Closed-form bounds for a 16-site piece of the square lattice in the Hubbard model

The sites, with one orbital each, lie on a square grid:

 1   2
 3   4   5
 6       7   8   9
10  11  12  13  14
    15  16

The 20 nearest-neighbour bonds are 1–2, 3–4–5, 7–8–9, 10–11–12–13–14, 15–16, 1–3, 2–4, 3–6, 5–7, 6–10, 7–12, 8–13, 9–14, 11–15 and 12–16. The Hamiltonian is H = −t Σ hᵢⱼ + U Σ nᵢ↑nᵢ↓, where hᵢⱼ = Σσ (c†ᵢσ cⱼσ + h.c.) hops along a bond. Here t = 1 and U = 1, so energies are in units of t.

We bracket E₀, the lowest energy of this finite lattice model with 16 electrons, from the bond graph and its spectrum. Working figures are rounded, while bounds come from interval arithmetic.

Bounds are rounded outwards (lower ones down, upper ones up), and working figures to the nearest. Gaps and percentages come from the printed bounds.

The graph is bipartite, with the eight sites 1, 4, 6, 7, 9, 11, 13 and 16 on one sublattice and eight on the other, so by Lieb's theorem the ground state has spin 0. Its adjacency matrix A has no zero eigenvalues, and the eigenvalues are ±x, where y = x² solves y⁸ − 20y⁷ + 149y⁶ − 519y⁵ + 872y⁴ − 671y³ + 208y² − 25y + 1 = 0. So x = 2.7315, 2.2693, 1.9580, 1.3958, 1.0483, 0.5491, 0.3420 and 0.2999. Dropping the repulsion gives E₀ ≥ −2Σx ≥ −21.188.

Langer and Mattis's bound splits H − 4 by spin, into two copies of Tσ + 0.25Σsᵢ(nᵢσ − ½), where Tσ is one spin's hopping and sᵢ = 2nᵢ,−σ − 1 = ±1 is conserved. With s the diagonal matrix of those signs, each is at least −½tr√(A² + 0.0625 − 0.25(As + sA)). Changing sign on one sublattice reverses only the last term, so by concavity it can be dropped:
E₀ ≥ 4 − tr√(A² + 0.0625) ≈ 4 − 2(2.7429 + 2.2830 + 1.9739 + 1.4180 + 1.0777 + 0.6033 + 0.4236 + 0.3904) = −17.8256, and the certified bound is E₀ ≥ −17.826.

Counting closed walks avoids the eigenvalues. From tr A² = 40, Jensen's inequality gives E₀ ≥ 4 − 16√(5/2 + 0.0625) ≥ −21.613. The graph has 20 bonds, 33 two-bond paths, 55 three-bond paths, 10 three-armed stars, four 4-cycles, 12 tailed 4-cycles and one 6-cycle, so tr A⁴ = 2×20 + 4×33 + 8×4 = 204 and tr A⁶ = 2×20 + 12×33 + 6×55 + 12×10 + 48×4 + 12×12 + 12×1 = 1234. The Gauss rule with these moments of y = x² has nodes at the roots of 26y² − 181y + 121, 0.7491 and 6.2124, with weights 10.8723 and 5.1277. It can only overestimate √(y + 0.0625), whose fourth derivative is negative, so E₀ ≥ −18.640, which recovers 79% of the 3.787 that Jensen lost.

From above, the free determinant has double occupancy 1/4 on each site, so E₀ ≤ 4 − 2Σx ≤ −17.187.

The free determinant Φ can also be mixed with Σ(nᵢ↑ − ½)(nᵢ↓ − ½)Φ. Φ's bond orders pᵢⱼ = (sign A)ᵢⱼ are 0.728 (1–2), 0.421 (1–3), 0.416 (2–4), 0.324 (3–4), 0.733 (3–6), 0.746 (4–5), 0.502 (5–7), 0.538 (6–10), 0.640 (7–8), 0.376 (7–12), 0.659 (8–9), 0.092 (8–13), 0.516 (9–14), 0.735 (10–11), 0.307 (11–12), 0.428 (11–15), 0.646 (12–13), 0.389 (12–16), 0.653 (13–14) and 0.744 (15–16). Before rounding, they have Σp⁴ = 2.782 over all pairs and Σp³ = 3.921 over bonds. By Wick's theorem the new state has norm² v = (16 + 2×2.782)/16 = 1.348, and lies (21.188 + 2×3.921)/(4v) = 5.384 above Φ. This two-state mixture has about −17.188 + 2.692 − √(2.692² + v), and gives E₀ ≤ −17.427.

With the two-state mixture, −17.826 ≤ E₀ ≤ −17.427, a gap of 2.3% of that state's binding energy from separate sites. Redoing the closed-form constructions at other U gives:

U | E₀ ≥ | ≤ free determinant | ≤ two-state mixture | gap to the best of these
0.25 | −20.231 | −20.187 | −20.203 | 0.14%
0.5 | −19.357 | −19.187 | −19.249 | 0.56%
2 | −15.394 | −13.187 | −14.050 | 9.6%
3 | −13.509 | −9.187 | −10.897 | 24%
4 | −11.990 | −5.187 | −7.862 | 53%